The ground state's angular momentum in a quantum ring in a uniform field

The Hamiltonian H = (−i∇ − A)² acts on the continuum ring 1/2 < r < 1, with ∂ψ/∂r = 0 at r = 1/2 and ψ = 0 at r = 1. The field is B = 10, in the hole too, so A_φ = 5r. Which angular factor e^(imφ) has the lowest level E, and what is E?

Bounds are rounded outwards (lower ones down, upper ones up). Gaps come from the printed numbers.

The enclosed flux is Φ = 5r² quanta, and sector m has the potential (m − Φ)²/r². Since 1.25 ≤ Φ ≤ 5, any m < 1 or m > 5 has a higher potential everywhere than the nearer of those two, and can't be lowest. Put r = 1/2 + ½x and call the radial function f(x). For f > 0 obeying the boundary conditions, a sector's lowest level lies within the range of Hf/f (Barta). When its numerator and denominator are expanded in x^j(1 − x)^(n − j), with n the larger degree, Hf/f is a weighted mean of the ratios of their coefficients. Numerical solutions suggest separating the sectors at 15.2.

m = 2: Hf = [−(16 + 32x + 16x²)f″ − (16 + 16x)f′ + (9 − 60x + 70x² + 100x³ + 25x⁴)f]/(4 + 8x + 4x²), with f′(0) = 0.
  f = (1 − x)(19 + 19x − 11x² − 9x³ + 6x⁴), f′ = −60x + 6x² + 60x³ − 30x⁴,
  Hf/f = (1131 + 2679x + 2299x² + 929x³ − 201x⁴ − 1615x⁵ − 755x⁶ + 375x⁷ + 150x⁸)/(76 + 228x + 184x² − 48x³ − 92x⁴ + 12x⁵ + 24x⁶).
The ratios are 1131/76 ≈ 14.88, 11727/836 ≈ 14.03, 52720/3908 ≈ 13.49, 134318/10100 ≈ 13.30, 211864/15728 ≈ 13.47, 209952/15080 ≈ 13.92, 124896/8704 ≈ 14.35, 39456/2784 ≈ 14.17, 4992/384 ≈ 13.00, all below 15.2.

m = 1: Hf = [−(16 + 32x + 16x²)f″ − (16 + 16x)f′ + (1 + 20x + 110x² + 100x³ + 25x⁴)f]/(4 + 8x + 4x²).
  f = (1 − x)(10 + 10x − 9x² − x³ + 2x⁴), f′ = −38x + 24x² + 12x³ − 10x⁴,
  Hf/f = (618 + 1874x + 1675x² + 447x³ − 558x⁴ − 720x⁵ − 105x⁶ + 175x⁷ + 50x⁸)/(40 + 120x + 84x² − 36x³ − 36x⁴ + 12x⁵ + 8x⁶).
The ratios are 618/40 ≈ 15.45, 6818/440 ≈ 15.50, 32097/2044 ≈ 15.70, 84459/5228 ≈ 16.16, 135652/8044 ≈ 16.86, 135216/7628 ≈ 17.73, 80640/4368 ≈ 18.46, 25920/1392 ≈ 18.62, 3456/192 ≈ 18.00, all above 15.2.

m = 3: Hf = [−(16 + 32x + 16x²)f″ − (16 + 16x)f′ + (49 − 140x + 30x² + 100x³ + 25x⁴)f]/(4 + 8x + 4x²).
  f = (1 − x)(8 + 8x + 3x² − 11x³ + 4x⁴), f′ = −10x − 42x² + 60x³ − 20x⁴,
  Hf/f = (552 + 1256x + 2051x² − 559x³ + 1226x⁴ − 390x⁵ − 905x⁶ + 125x⁷ + 100x⁸)/(32 + 96x + 108x² + 12x³ − 60x⁴ − 12x⁵ + 16x⁶).
The ratios are 552/32 ≈ 17.25, 5672/352 ≈ 16.11, 26299/1676 ≈ 15.69, 69035/4468 ≈ 15.45, 111796/7220 ≈ 15.48, 114816/7180 ≈ 15.99, 72288/4272 ≈ 16.92, 24768/1392 ≈ 17.79, 3456/192 ≈ 18.00, all above 15.2.

m = 4: Hf = [−(16 + 32x + 16x²)f″ − (16 + 16x)f′ + (121 − 220x − 10x² + 100x³ + 25x⁴)f]/(4 + 8x + 4x²).
  f = (1 − x)(5 + 5x + x² − 3x³), f′ = −8x − 12x² + 12x³,
  Hf/f = (733 + 401x + 507x² + 635x³ + 1275x⁴ + 255x⁵ − 275x⁶ − 75x⁷)/(20 + 60x + 64x² + 16x³ − 20x⁴ − 12x⁵).
The ratios are 733/20 ≈ 36.65, 5532/200 ≈ 27.66, 18306/844 ≈ 21.69, 34840/1936 ≈ 18.00, 42560/2584 ≈ 16.47, 34368/1984 ≈ 17.32, 16672/800 ≈ 20.84, 3456/128 ≈ 27.00, all above 15.2.

m = 5: Hf = [−(16 + 32x + 16x²)f″ − (16 + 16x)f′ + (225 − 300x − 50x² + 100x³ + 25x⁴)f]/(4 + 8x + 4x²).
  f = (1 − x)(5 + 5x + x² − 3x³), f′ = −8x − 12x² + 12x³,
  Hf/f = (1253 + 521x + 11x² + 43x³ + 1475x⁴ + 375x⁵ − 275x⁶ − 75x⁷)/(20 + 60x + 64x² + 16x³ − 20x⁴ − 12x⁵).
The ratios are 1253/20 ≈ 62.65, 9292/200 ≈ 46.46, 29450/844 ≈ 34.89, 51768/1936 ≈ 26.74, 56032/2584 ≈ 21.68, 39296/1984 ≈ 19.81, 17024/800 ≈ 21.28, 3328/128 ≈ 26.00, all above 15.2.

So the ground state has m = 2. Polynomials fitted to flatten Hf/f about the numerical energies, checked exactly, for it and for m = 3, which lies about 2.28 higher:
degree | E ≥ | E ≤ | m = 3 level ≥ | ≤ | E's gap/splitting | seconds
3 | 12 | 23 | 12 | 26 | 4.8 | 0.008
4 | 12.2 | 18.6 | 13 | 24 | 2.8 | 0.01
6 | 13.838 | 13.920 | 16.09 | 16.24 | 0.036 | 0.02
8 | 13.8776 | 13.8811 | 16.151 | 16.176 | 0.0015 | 0.02
11 | 13.879269 | 13.879293 | 16.16309 | 16.16334 | 1.1e-5 | 0.04

The candidate sectors' lowest levels are about 16.364 (m = 1), 13.879 (m = 2), 16.163 (m = 3), 22.836 (m = 4) and 33.362 (m = 5).

The lowest sector as B is scaled:
factor | m | lower | upper
0.3 | 1 | 13.3476 | 13.3477
0.55 | 1 | 13.2094 | 13.2095
0.85 | 2 | 13.8022 | 13.8023
1 | 2 | 13.8792 | 13.8793
1.1 | 2 | 14.1920 | 14.1921
So E is lower at factor 0.55 than at 0.3, although the field is stronger.